The scattering length of the finite-range potential 1/r^(3/2) in the s wave, bounded by its Born series

In the continuum in three dimensions, H = −∇² + g v(r) (ħ = 1, mass ½), with v(r) = 1/r^(3/2) for r < 1 and v = 0 beyond. At zero energy and ℓ = 0 the radial function R approaches 1 − a/r. How tightly do N Born terms confine a at g = 25 and g = −0.55, and what changes with ℓ = 1?

Bounds are rounded outwards (lower ones down, upper ones up), as is the limit on the eigenvalues x, but coefficients in formulas go to the nearest. Percentages, except shares of μ, come from the printed numbers.

Expand R = Σ(−g)ⁿfₙ from the free solution f₀ = 1. Later orders are bounded and solve −fₙ₊₁″ − 2fₙ₊₁′/r = v fₙ with fₙ₊₁′(1) = −fₙ₊₁(1). Then a = m₀g − m₁g² + m₂g³ − …, with mₙ = fₙ₊₁(1).

v f₀ = 1/r^(3/2)
f₁ = 2 − 4√r/3
m₀ = 2/3 ≈ 0.6666667
v f₁ = 2/r^(3/2) − 4/(3r)
f₂ = 8/3 − 8√r/3 + 2r/3
m₁ = 2/3 ≈ 0.6666667
v f₂ = 8/(3r^(3/2)) − 8/(3r) + 2/(3√r)
f₃ = 28/9 − 32√r/9 + 4r/3 − 8r^(3/2)/45
m₂ = 32/45 ≈ 0.7111111
v f₃ = 28/(9r^(3/2)) − 32/(9r) + 4/(3√r) − 8/45
f₄ = 52/15 − 112√r/27 + 16r/9 − 16r^(3/2)/45 + 4r²/135
m₃ = 104/135 ≈ 0.7703704
m₄ = 88/105, m₅ = 2588/2835, m₆ = 18128/18225

These are moments of a positive measure μ on the eigenvalues x of the Birman–Schwinger kernel K = √v (−∇²)⁻¹ √v, and a = ∫ g dμ/(1 + gx). Here Tr K = 2 and Tr K² = 4/3 ≈ 1.3333, which exceeds each x², so 0 < x < 1/0.86. For g > −0.86, Jensen's inequality for dμ shows that (2g/3)/(1 + g) is below a for repulsion and above it for attraction. For x dμ it gives a ≤ 2g/3 − (2g²/3)/(1 + 16g/15). For (1 − 0.86x)dμ, whose mean is (m₁ − 0.86m₂)/(m₀ − 0.86m₁) = 62/105, it gives a ≥ (245g/1292)/(1 + 62g/105) + (1849g/3876)/(1 + 50g/43). With m₀m₂ − m₁² = 4/135, m₀m₃ − m₁m₂ = 16/405 and m₁m₃ − m₂² = 16/2025, the two-point Gauss rule sharpens the first formula to (2g/3 + 2g²/9)/(1 + 4g/3 + 4g²/15). Decimals are shown rounded, while these formulas, the Born sums and the bounds use unrounded ones. The tables use such rules for N moments, fixing nodes at the ends of the range as needed (Radau, Lobatto), and gaps are relative to a as found by direct integration.

At g = 25 the series diverges, its radius being below m₀/m₁ ≈ 1.000:
N | Born sum | lower | upper | gap
1 | 16.67 | 0.554 | 16.7 | 1980%
2 | −400.0 | 0.641 | 2.82 | 267%
3 | 10710 | 0.697 | 1.607 | 112%
4 | −290200 | 0.773 | 1.365 | 73%
5 | 7894000 | 0.778 | 0.892 | 14%
6 | −2.150×10⁸ | 0.8068 | 0.881 | 9.1%
7 | 5.856×10⁹ | 0.8075 | 0.8229 | 1.9%
Direct integration (uncertified) gives 0.8148, so the upper bound has 93% of the slack at N = 4. The hard sphere's a ≤ 1 beats the upper bound up to N = 4.

At g = −0.55 the sector has no bound state, since 0.55 < 0.86:
N | Born sum | lower | upper | gap
1 | −0.3667 | −1.018 | −0.366 | 76%
2 | −0.5683 | −0.927 | −0.814 | 13%
3 | −0.6866 | −0.883 | −0.8545 | 3.3%
4 | −0.7571 | −0.8688 | −0.86212 | 0.77%
5 | −0.7993 | −0.86276 | −0.862367 | 0.046%
6 | −0.8246 | −0.862413 | −0.86238475 | 0.0033%
Direct integration (uncertified) gives −0.86238512, so the four-term sum misses by 12% and the Gauss rule by 0.031%.

With ℓ = 1, R approaches r − a/r², R/r = Σ(−g)ⁿfₙ, f₀ = 1 and −fₙ₊₁″ − 4fₙ₊₁′/r = v fₙ with fₙ₊₁′(1) = −3fₙ₊₁(1):
v f₀ = 1/r^(3/2)
f₁ = 2/3 − 4√r/7
m₀ = 2/21 ≈ 0.09523810
v f₁ = 2/(3r^(3/2)) − 4/(7r)
f₂ = 16/63 − 8√r/21 + r/7
m₁ = 1/63 ≈ 0.01587302
v f₂ = 16/(63r^(3/2)) − 8/(21r) + 1/(7√r)
f₃ = 2/27 − 64√r/441 + 2r/21 − 4r^(3/2)/189
m₂ = 4/1323 ≈ 0.003023432
v f₃ = 2/(27r^(3/2)) − 64/(441r) + 2/(21√r) − 4/189
f₄ = 74/3969 − 8√r/189 + 16r/441 − 8r^(3/2)/567 + 2r²/945
m₃ = 4/6615 ≈ 0.0006046863
Now Tr K = 2/3 ≈ 0.66667 and Tr K² = 4/63 ≈ 0.063492, so 0 < x < 1/3.9. For g > −3.9, (49g/768)/(1 + 6g/49) + (169g/5376)/(1 + 10g/39) ≤ a ≤ 2g/21 − (g²/63)/(1 + 4g/21). At g = 25 that is 0.498 ≤ a ≤ 0.660, around the integrated 0.546, a gap of 30% instead of 112%. The Gauss rule (2g/21 + g²/105)/(1 + 4g/15 + 4g²/315) gives a ≥ 0.534. Numerically, the largest x is 1/4.809 instead of 1/0.9176, and its share of μ 68% instead of 89%.